Raising a lower bound with cutting planes, one fixed square at a time: 4 electrons in 3 orbitals of [O=CH···H···SH]⁻ with H1 1.50 Å from C and 1.44 Å from S

The reacting complex [O=CH···H···SH]⁻, with H1 1.50 Å from C and 1.44 Å from S, in a straight line. We keep 4 electrons in 3 localized RHF/6-31G orbitals, and freeze the other 30. Filled in the mean field: 1 = σ(H1–S), 2 = p(S). Empty: 3 = σ*(C–H1–S).

Let a_p and b_p remove an up and a down electron from orbital p, and E_pq = a_p†a_q + b_p†b_q. Then H = Σ h_pq E_pq + ½ Σ (pq|rs) (E_pq E_rs − δ_qr E_ps) is defined by these rounded integrals, with h_pq = h_qp and (pq|rs) = (qp|rs) = (rs|pq). Any others are set to zero. That can drop small repulsion integrals, apart from their mean field, which we add to h. With that and the rounding, this H is only a model of the active space. Energies are in millihartree.
h11 = −1759, h22 = −1381, h33 = −716, h13 = −115
(11|11) = 570, (11|22) = 408, (11|33) = 470, (22|22) = 446, (22|33) = 312, (33|33) = 568
(12|12) = 38, (13|13) = 95, (23|23) = 10
(11|13) = 10, (22|13) = 61, (33|13) = −97
(12|23) = 17

E₀ is the lowest energy of this finite-basis H for 4 electrons with total spin 0. ⟨H⟩ is linear in the moments γ_pq = ⟨E_pq⟩ and Γ(pq|rs) = ⟨E_pq E_rs⟩ − δ_qr γ_ps, the spin-free one- and two-electron reduced density matrices (RDMs). As H is real, we can take the state to be real, with γ_pq = γ_qp and Γ(pq|rs) = Γ(rs|pq) = Γ(qp|sr). Minimizing ⟨H⟩ over all values of the moments that meet a chosen set of necessary conditions is a semidefinite program, and gives a lower bound (the variational 2-RDM method, or bootstrap).

Our operators are the excitations E_pq, the triplet excitations M_pq = √6 b_p†a_q, the singlet pairs S_pq = b_q a_p + b_p a_q, the triplet pairs T_pq = √6 a_q a_p, the hole pairs S† and T†, and c_p = √2 a_p and c†. The square roots only clear fractions. Averaging a state over all directions of its spin leaves γ and Γ unchanged, so we always do so, for trial states too. Then γ and Γ determine the averages of our operators' products. Normal ordering gives
⟨E_pq†E_rs⟩ = δ_pr γ_qs + Γ(qp|rs)
⟨M_pq†M_rs⟩ = 3δ_pr γ_qs − Γ(qp|rs) − 2Γ(qs|rp)
⟨S_pq†S_rs⟩ = Γ(pr|qs) + Γ(ps|qr)
For holes, add 2δ_pq w_rs + 2δ_rs w_pq − δ_ps w_rq − δ_rq w_ps to each Γ(pq|rs), where w = δ − γ.

The N-representability conditions that we impose are:
- Sum rules, two for the number of electrons and one for the total spin: R = Σ γ_pp − 4, R_pq = Σ_r Γ(pq|rr) − 3γ_pq and V_pq = Σ_r Γ(pr|rq) are zero.
- Box bounds: 0 ≤ γ_pp ≤ 2, 0 ≤ Γ(pp|qq) ≤ 4, and any other γ is within ±1 and Γ within ±2.
- ⟨A†A⟩ ≥ 0 for each single operator A above.
- The square O†O has ⟨O†O⟩ ≥ 0 for every real combination O of the operators in a chosen basis, so that their moment matrix ⟨A†B⟩ is positive semidefinite. It has a block for each type of operator, and the constant 1 counts as type E. Complete blocks give the P (S, T), Q (S†, T†) and G (E, M) conditions. With only two holes, Q alone would already be exact.

This H is small enough to diagonalize, so we do that first. To make a trial state, we take the main kets of the exact lowest state, and optimize and round their amplitudes. This trial state, which we don't normalize, gives an upper bound. In its kets, pq creates the singlet pair a_p†b_q† + a_q†b_p†, and pp creates a_p†b_p†.
ψ = 200|11 22⟩ − 11|22 33⟩ − |11 33⟩ − |13 22⟩
Its energy is U ≈ −3713.237, and its correlation energy, counted from its first ket, is 5.2. The orbitals hold 1.99, 2.00 and 0.01 electrons. By the gap we mean U minus the lower bound, and by a gain or loss a rise or fall of the lower bound. We also solve with complete blocks beforehand, and use that bound and E₀ to judge our progress and decide when to stop.

We start with the operators that come nearest to annihilating ψ, those whose ⟨A†A⟩ in ψ is under 0.7 times its average over all states with this number and spin:
Block E: E12, E13, E21, E23, E33
Block M: all but M31 and M32
Block S: S13, S23, S33
Block S†: all but S33†
Block T: T13, T23
Block c: c3
Block c†: c1†, c2†
The bound is then −3918.0.

Instead of enlarging the basis, we now add cutting planes: single conditions ⟨O†O⟩ ≥ 0, in which O has up to 4 terms with fixed coefficients. The most violated cut on a few operators is the lowest eigenvector of their moment matrix at the minimizer. We also try 1 − θ times that matrix plus θ times the trial state's, which favours an O that nearly annihilates ψ. The eigenvectors are scaled and rounded to integers.

If the square averages to −v at the minimizer and to s in ψ, then moving the minimizer a fraction v/(v + s) of the way to ψ satisfies the cut. So its gain has the ceiling gap × v/(v + s). At each step we search all the operators, in the basis or not, for small sets that give a violated cut, and shortlist up to ten by cheap estimates that use ψ. We make their cuts for θ = 0, 0.5, 0.8 and 0.95, and discard any that the minimizer satisfies. We try the rest by solving again, and keep the best. Those that we show or work through are picked afterwards: the winner, and a random sample that favours cuts from the same set. Choices are made before rounding, and ties or very near ties are broken arbitrarily. Gains, losses and computed bounds follow from the rounded gaps, so a very small gain or loss shows as zero. Moments, matrix entries, weights and other diagnostics are each rounded from unrounded values, so they can disagree in the last digits, or show as zero when small. Numbers are computed in floating point unless they are called proved. Proved bounds are rounded outwards, and the windows between them come from the printed numbers, as do percentages. By the minimizer we mean the optimal moments, taken near their analytic centre if they aren't unique.

The dual solution is a certificate: it writes ⟨H⟩ as the bound plus nonnegative terms, such as weighted squares. A term's slack is its value in ψ, so the slacks add up to the gap and show where the bound, or ψ, falls short. In a tight certificate, an operator's square can therefore have a large weight only if the operator nearly annihilates ψ. A certificate's split into squares isn't unique, so squares that we quote in different places can come from different splits.

Step 1. The gap is 204.8. We try 21 cuts, and show 6.
Slack in each block or other part of the certificate, leaving out any that rounds to zero: box bounds 200, single operators 2, E 1, M 1, S† 1.
Terms with most slack, taking at most one from each block: 95(2 + Γ(13|13)) has 180.
The minimizer has Γ(13|13) = −2 (−0.11 in ψ; coefficient 95 in ⟨H⟩, counting every term with this moment). For A = E13 and B = E31,
⟨A†A⟩ = γ33 + Γ(13|31) = 0
⟨A†B⟩ = Γ(13|13) = −2, ⟨B†B⟩ = γ11 + Γ(13|31) = 2
In ψ, these entries are 0.006; −0.11, 1.99.
θ | O | ⟨O†O⟩ | in ψ | ceiling | gain
0 | 2A + B | −6.0 | 1.6 | 162 | 142.5
0.8 | 4A + B | −14 | 1.2 | 189 | 166.3
0.95 | 8A + B | −30 | 0.6 | 201 | 178.2
0.8 | 4 M13 − M31 | −42 | 3.6 | 189 | 166.3
0 | 2 M23 − M32 | −18 | 5.9 | 154 | 15.0
0 | 2 S33 + S11 + S22 | −24 | 7.1 | 158 | 30.0
We keep the square of 8 E13 + E31. To see why E13 and E31 go together, note that E13|22 33⟩ = E31|11 22⟩. These kets have amplitudes −11 and 200 in ψ, so they cancel in E13 + 0.055 E31. Its square averages to 0.00010 in ψ, against 0.0061 for E13 alone.

Step 2. The gap is 26.64. We try 16 cuts, and show 6.
The minimizer has Γ(23|23) = −2 (−0.01 in ψ; coefficient 10 in ⟨H⟩). For A = E23 and B = E32,
⟨A†A⟩ = γ33 + Γ(23|32) = 0
⟨A†B⟩ = Γ(23|23) = −2, ⟨B†B⟩ = γ22 + Γ(23|32) = 2
In ψ, these entries are 0.00; −0.01, 1.99.
θ | O | ⟨O†O⟩ | in ψ | ceiling | gain
0 | 2A + B | −6.0 | 2.0 | 20.0 | 15.00
0.8 | 4A + B | −14 | 1.9 | 23.5 | 17.50
0.95 | 14A + B | −54 | 1.7 | 25.8 | 19.29
0.5 | 2 M23 − M32 | −18 | 5.9 | 20.1 | 15.00
0.8 | 16 S11† + S33† | −4.0 | 0.06 | 26.2 | 5.94
0.5 | 2 S22† + S33† | −12 | 3.9 | 20.1 | 15.00
We keep the square of 14 E23 + E32. Since E23 puts an electron into the nearly full p(S), it nearly annihilates ψ, and its square averages to about 0 there.

Step 3. The gap is 7.35. We try 19 cuts, and show 6.
Slack by part: box bounds 0.2, single operators 0.6, E 0.1, cuts 4.4, M 0.7, S 0.2, S† 1.2.
Terms with most slack: the square of E13 + 0.12 E31 with weight 380 has 3.8; the square of S11† + 0.3 S13† + 0.16 S22† with weight 100 has 1.2.
The minimizer has γ33 = 0 (0.006 in ψ) and Γ(23|23) = −0.07 (−0.01 in ψ; coefficient 10 in ⟨H⟩). For A = E23 and B = E32,
⟨A†A⟩ = γ33 + Γ(23|32) = 0
⟨A†B⟩ = Γ(23|23) = −0.071, ⟨B†B⟩ = γ22 + Γ(23|32) = 2
In ψ, these entries are 0.00005; −0.010, 1.99.
θ | O | ⟨O†O⟩ | in ψ | ceiling | gain
0 | 23A + B | −1.3 | 1.6 | 3.3 | 0.28
0.5 | 38A + B | −3.4 | 1.3 | 5.3 | 0.45
0.95 | 18 M13 − M31 | −7.5 | <0.01 | 7.4 | 6.59
0 | 23 S33 + S22 | −2.6 | 10 | 1.52 | 0.28
0 | 10 S11† + 6 S22† + S33† | −2.7 | 0.70 | 5.8 | 1.13
0 | 23 S22† + S33† | −2.6 | 3.1 | 3.4 | 0.28
We keep the square of 18 M13 − M31. Note that M13|22 33⟩ = −M31|11 22⟩. These kets have amplitudes −11 and 200 in ψ, so they cancel in M13 − 0.055 M31. Its square averages to 0 in ψ, against 0.018 for M13 alone.

Step 4. The gap is 0.755. We try 13 cuts, and show 8.
Slack by part: box bounds 0.02, single operators 0.04, E 0.01, cuts 0.62, M 0.02, S 0.01, S† 0.04.
The minimizer has Γ(23|23) = −0.07 (−0.01 in ψ; coefficient 10 in ⟨H⟩). For A = S22†, B = S11† and C = S33†,
⟨A†A⟩ = 4 − 4γ22 + 2Γ(22|22) = 0
⟨A†B⟩ = 2Γ(12|12) = 0, ⟨B†B⟩ = 4 − 4γ11 + 2Γ(11|11) = 0
⟨A†C⟩ = 2Γ(23|23) = −0.143, ⟨B†C⟩ = 2Γ(13|13) = −0.11, ⟨C†C⟩ = 4 − 4γ33 + 2Γ(33|33) = 4
In ψ, these entries are 0.0001; 0.0011, 0.012; −0.02, −0.219, 3.99.
θ | O | ⟨O†O⟩ | in ψ | ceiling | gain
0 | 14A + 11B + C | −2.4 | 0.42 | 0.64 | 0.436
0.5 | 16A + 14B + C | −3.7 | 0.09 | 0.74 | 0.575
0.8 | 17A + 15B + C | −4.2 | 0.03 | 0.75 | 0.616
0.95 | 17A + 16B + C | −4.4 | <0.01 | 0.76 | 0.649
0 | 23 E23 + E32 | −1.3 | 1.6 | 0.34 | 0.279
0.5 | 38 M23 − M32 | −10 | 3.9 | 0.54 | 0.451
0 | 27 S33 + S11 + S22 | −5.7 | 3.9 | 0.45 | 0.146
0 | 23 S22† + S33† | −2.6 | 3.1 | 0.34 | 0.279
We keep the square of 17 S22† + 16 S11† + S33†. Note that S11†|22 33⟩ = S33†|11 22⟩. These kets have amplitudes −11 and 200 in ψ, so they cancel in S11† + 0.055 S33†. Its square averages to 0 in ψ, against 0.012 for S11† alone.

Step 5. The gap is 0.106. We try 16 cuts, and show 7.
The minimizer has γ33 = 0 (0.006 in ψ). For A = M13 and B = M31,
⟨A†A⟩ = 3γ33 − 2Γ(11|33) − Γ(13|31) = 0
⟨A†B⟩ = −3Γ(13|13) = 0.1667, ⟨B†B⟩ = 3γ11 − 2Γ(11|33) − Γ(13|31) = 6
In ψ, these entries are 0.018094; 0.32898, 5.98146.
θ | O | ⟨O†O⟩ | in ψ | ceiling | gain
0 | 29A − B | −3.7 | 2.1 | 0.068 | 0.063
0.5 | 22A − B | −1.3 | 0.26 | 0.088 | 0.083
0.8 | 20A − B | −0.67 | 0.060 | 0.097 | 0.091
0.95 | 37A − 2B | −0.67 | 0.007 | 0.105 | 0.098
0.95 | 19 E13 + E31 | −0.11 | 0.040 | 0.078 | 0.050
0.5 | 22 S33 + S11 | −0.89 | 0.22 | 0.085 | 0.079
0 | 29 S11† + S33† | −2.4 | 1.4 | 0.067 | 0.063
We keep the square of 37 M13 − 2 M31. Since M13 puts an electron into the nearly full σ(H1–S), it nearly annihilates ψ, and its square averages to only 0.018 there.

With 5 cuts, the bound is −3713.245 and the gap is 0.008. We stop here, because the gap meets our target of 0.058. We did try 20 more cuts, which would have gained up to 0.000, but we leave them out. These are the cuts' weights in the final certificate, and what each is now worth:
step | gain when added | weight now | loss if removed now
1 | 178.2 | 0 | 0.000
2 | 19.29 | 0 | 0.000
3 | 6.59 | 0.18 | 0.038
4 | 0.649 | 0.15 | 0.672
5 | 0.098 | 0.15 | 0.098
Putting the cuts' terms into the basis instead (4 more operators), so that the solver can choose the coefficients, leaves a gap of 0.006.

For comparison, we can always take the most violated cut that we find, with θ = 0. To offset the factors √6, we divide the violations in blocks M, T and T† by 3 before comparing them. That gives these cuts and gaps: 2 S33 + S11 + S22 → 174.8; 2 S33 + S11 → 47.3; 4 S33 + S11 + S22 → 42.3; 4 S33 + S11 → 21.01; 7 S33 + S11 + S22 → 18.87. After as many cuts, the search above had 0.008.

Completing every block, which gives all of P, Q and G, would leave a gap of 0.006. Adding the T1 and T2 conditions as well, ⟨O†O + OO†⟩ ≥ 0 for every cubic O, would leave 0.006.

For a proof in whole numbers, we take the conditions that we chose, and leave out operators or split blocks wherever that loses little. We then search for whole numbers near their sum-of-squares certificate for 1000⟨H⟩, by lattice reduction and simulated annealing, having found nothing good enough for 40⟨H⟩, 100⟨H⟩ or 400⟨H⟩. Each Gram matrix Z below is given by its lower triangle. It is positive semidefinite, since in Gaussian elimination every pivot is positive, and so Σ Z_AB ⟨A†B⟩ ≥ 0.

S13†: 439140
S22†: 8500 354101
S11†: 53500 −30484 9544
Pivots: 439140, 353936, 219

S12†: 412757
S23†: 87500 304215
Pivots: 412757, 285666

Single squares, with |O|² = O†O: 217|18 M13 − M31|² + 140|37 M13 − 2 M31|² + 147|17 S22† + 16 S11† + S33†|²
Sum rules: 94232 R + 271654 R11 − 53000 R13 − 276342 R22 + 284095 R33 − 81006 V11 − 141000 V13 − 293826 V22 − 389 V33
Subtract the averages of all these from 1000⟨H⟩. For example, these coefficients of 1000⟨H⟩ split as follows:
γ13: −230000 = −389000 (S†) + 159000 (sum rules)
Γ(11|13): 20000 = 214000 (S†) − 194000 (sum rules)
Γ(12|21): 38000 = 412757 (S†) − 374832 (sum rules) + 75 (remainder)
Γ(12|23): 34000 = 175000 (S†) − 141000 (sum rules)
Γ(13|13): 95000 = 95004 (single squares) − 4 (remainder)
Γ(13|22): 122000 = 175000 (S†) − 53000 (sum rules)
Γ(13|33): −194000 = −194000 (sum rules)
The remainder is −3710924 − 950γ22 + 92γ33 − 69Γ(11|22) + 601Γ(11|33) + 75Γ(12|21) − 4Γ(13|13) + 32Γ(22|33) + 4Γ(23|23), which by the box bounds is at least −3713266.
So E₀ ≥ −3713266/1000. The computed bound was −3713.245, so this shorter proof gives up 0.021.

With the trial state, we have proved −3713.266 ≤ E₀ ≤ −3713.237, a window of 0.029, or 0.56% of ψ's correlation energy. Our earlier diagonalization gave E₀ ≈ −3713.243, so the lower bound is off by 0.023 and the upper by 0.006.